Exactly solvable pieces for the spin-1 Heisenberg model on a five-coordinated tetragonal net, J = (−1/2, 1/2, 1)

Spins 1 sit on an infinite five-coordinated tetragonal net. Its 3D cell has eight sites (A1 to A8), and A8(0,−1,−1) is A8 shifted by (0,−1,−1) cells. Each cell's 20 bonds form three symmetry classes:
class 1, J₁ = −1/2: A1–A5, A1–A8(0,−1,−1), A2–A6(−1,0,−1), A2–A7, A3–A6, A3–A7(1,0,−1), A4–A5(0,1,−1), A4–A8 (making chains)
class 2, J₂ = 1/2: A1–A6(−1,0,0), A2–A8(0,0,−1), A3–A5(0,0,−1), A4–A7(1,0,0) (making dimers)
class 3, J₃ = 1: A1–A2, A1–A3, A2–A4, A3–A4, A5–A6, A5–A7(1,−1,0), A6–A8(1,−1,0), A7–A8 (making squares)
H = Σ J Sᵢ·Sⱼ counts each bond once, with ħ = 1. Bound the ground-state energy per site, e.

Decimal bounds are rounded outwards (lower ones down, upper ones up). Gaps and percentages come from the printed numbers.

Let cₖ be the mean of ⟨S·S⟩ over class k. The classes have 1, 1/2 and 1 bonds per site, so e = −(1/2)c₁ + (1/4)c₂ + c₃. An operator inequality on a small piece, averaged over its symmetry copies, constrains c₁, c₂ and c₃ in any state. Minimizing e under such constraints gives a lower bound. A piece's sites are numbered as listed, and a sum of spins shares its letter with its quantum number.

Single bonds allow −2 ≤ c₁, c₂, c₃ ≤ 1, so e ≥ −3, with the optimum c = (1, −2, −2).

Stars.
(a) On the two-arm star {A1, A2, A3}, K = S₂+S₃ and T = S₁+K give S₁·K = (1/2)T(T+1) − (1/2)K(K+1) − 1, with minimum −3 at (K, T) = (2, 1) (next −2 at (1, 0), then −1 at (1, 1) and (2, 2)). Its two bonds of class 3 give 2c₃ ≥ −3, which the last optimum's −4 violates.
(b) On the three-arm star {A1, A2, A3, A6(−1,0,0)}, K = S₂+S₃+S₄ and T = S₁+K give S₁·K = (1/2)T(T+1) − (1/2)K(K+1) − 1, with minimum −4 at (K, T) = (3, 2) (next −3 at (2, 1), then −2 at (1, 0)). Its bonds 1–4 (class 2) and 1–2, 1–3 (class 3) give c₂ + 2c₃ ≥ −4, which the last optimum's −6 violates.
By c₁ ≤ 1, (a) and (b), e = (1/2)(−c₁) + (1/4)(2c₃) + (1/4)(c₂ + 2c₃) ≥ −1/2 − 3/4 − 1 = −9/4, now at c = (1, −1, −3/2).

Complete multipartite pieces.
(c) On the square {A1, A4, A2, A3} (opposite corners first), K = S₁+S₂, L = S₃+S₄ and T = K+L give K·L = (1/2)T(T+1) − (1/2)L(L+1) − (1/2)K(K+1), with minimum −6 at (K, L, T) = (2, 2, 0) (next −5 at (2, 2, 1)). Its four bonds of class 3 give 4c₃ ≥ −6, which the last optimum's −6 just meets.
They gain nothing, as c = (1, −1, −3/2) still satisfies both inequalities kept for these pieces. The other is 2c₁ + 2c₃ ≥ −6, from equal weights on the square {A1, A6, A3, A5} (opposite corners first).

Trial states give upper bounds.
Put A2, A3, A6 and A7 down and A1, A4, A5 and A8 up in every cell. Then 0 of 8, 4 of 4 and 8 of 8 bonds are antiparallel, so c = (1, −1, −1) and e ≤ −7/4 = −1.75.
On each antiparallel bond, with i up and j down, now apply exp(−2iθ SˣᵢSʸⱼ), and write s = sin θ, u = cos θ. These gates commute, and a partner of spin S shortens a site's mean spin by u^(2S). Summing 2S over a site's partners gives m = 6. With g = uᵐ⁻¹, a gated bond's ⟨S·S⟩ is multiplied by gᵢgⱼ + s(gᵢ + gⱼ), and any other's by u^(2S) for each partner that its ends don't share:
  c₁ = u¹²
  c₂ = −u¹⁰ − 2su⁵
  c₃ = −u¹⁰ − 2su⁵
At s = 0.13, c ≈ (0.9028, −1.1675, −1.1675) and e ≤ −1.9107.
Or isolate the squares {A1, A4, A2, A3} and {A5, A8(1,−1,0), A6, A7(1,−1,0)}, repeated in every cell. Rotation-averaged ground states make all other bonds vanish. On {A1, A4, A2, A3}, the levels are those of (c). So e ≤ (−2 × 6)/8 = −3/2 = −1.5.

Each row keeps the pieces above it, except in the last column. Gaps run from the exact fractions above to the −1.9107 of the gated state, relative to its magnitude.
pieces added | inequalities kept for these pieces (the strongest for each left side) | e ≥ | gap | e ≥ from these and single bonds
single bonds | 6 | −3.0000 | 57% | −3.0000
stars | 13 | −2.2500 | 18% | −2.2500
complete multipartite pieces | 2 | −2.2500 | 18% | −2.5000
The last column also rests on:
  for complete multipartite pieces, e = (1/2)(−c₁) + (1/4)c₂ + (1/4)(4c₃) ≥ −1/2 − 1/2 − 3/2 = −5/2
Of the inequalities kept in all rows together, eleven aren't printed above, as no bound in the table needs them.

So −2.2500 ≤ e ≤ −1.9107. The gated state leaves slack 0.0972 in c₁ ≤ 1, 0.6650 in (a) and 0.4975 in (b). Multiplied by 1/2, 1/4 and 1/4, that is 14%, 49% and 37% of the gap of 0.3393. With e ≤ −1.9107, single bonds and the lettered inequalities force c₁ ≥ 0.321; c₂ ≤ 0.358; −1.500 ≤ c₃ ≤ −0.910.